Two atoms in a one-dimensional trap with a point barrier

Atoms A and B of masses 2 and 3 move on a continuous line, each in a harmonic trap with ħ = ω = 1, at whose centre sits a fixed point barrier C. Pairs repel by gδ(x − x′), with g(AB) = 2, g(AC) = 2 and g(BC) = 0.5. E is the third level of odd parity.

Bounds are rounded outwards (lower ones down, upper ones up). Gaps come from the printed numbers.

In mass-scaled coordinates this is a plane oscillator, where a pair of reduced mass μ makes a δ line of strength γ = g√μ: 2√(6/5) = 2.1909 for AB, 2√2 = 2.8284 for AC and 0.5√3 = 0.86603 for BC. Each ordering fills a wedge of angle φ, with cos²φ = (6/5) × 2/2² = 3/5 (39.232°) for BAC, cos²φ = (6/5) × 3/3² = 2/5 (50.768°) for ABC and φ = 90° for ACB. Free levels are 2, 2, 4, 4, 4, 4, 6, 6, …, and hard cores on all three pairs give 3 + 180°/90.000° in ACB, so 4 ≤ E ≤ 5.

Weinstein weakens each line by letting it act on only n Hermite modes. With G their free resolvent, each negative eigenvalue of 1/γ + G(ε) is a level lifted above ε. One mode for each line lifts this level by less than 0.01.

Rayleigh–Ritz with polynomials in each wedge's polar coordinates gives upper bounds. Gaps are relative to the shift from 4, about 0.404.
n | trial functions | lower | upper | gap | time
1 | hard cores | 4.00 | 5.00 | 248% | 60 ms
2 | 18 | 4.40 | 4.84 | 109% | 70 ms
4 | 60 | 4.40351 | 4.40371 | 0.050% | 80 ms
8 | 126 | 4.403622 | 4.403644 | 0.0054% | 0.13 s
16 | 270 | 4.4036392 | 4.4036431 | 0.00097% | 0.30 s
32 | 432 | 4.40364230 | 4.40364304 | 0.00018% | 0.78 s
So 4.40364230 ≤ E ≤ 4.40364304. Eight modes give 4.224 without AB (whose trial ⟨V⟩ is 0.018), 4.049 without AC (whose trial ⟨V⟩ is 0.086) and 4.127 without BC (whose trial ⟨V⟩ is 0.168).

The same methods enclose the other low levels of this symmetry.
level | free | bounds (lower at n = 8) | all cores hard
lowest | 2 | [2.461522, 2.461531] | 1 + 180°/90.000° ≈ 3.000 in ACB
second | 2 | [3.321776, 3.321837] | 1 + 180°/50.768° ≈ 4.546 in ABC
fourth | 4 | [4.591323, 4.591327] | 1 + 360°/90.000° ≈ 5.000 in ACB
fifth | 4 | [4.654909, 4.654918] | 1 + 180°/39.232° ≈ 5.588 in BAC
sixth | 4 | [5.23631, 5.23656] | 3 + 180°/50.768° ≈ 6.546 in ABC

Scaling all couplings:
g(AB), g(AC), g(BC) | lower at n = 16 | upper
0.2, 0.2, 0.05 | 4.0527165 | 4.0527166
1, 1, 0.25 | 4.2377571 | 4.2377580
4, 4, 1 | 4.5978010 | 4.5978109
20, 20, 5 | 4.8951823 | 4.8951905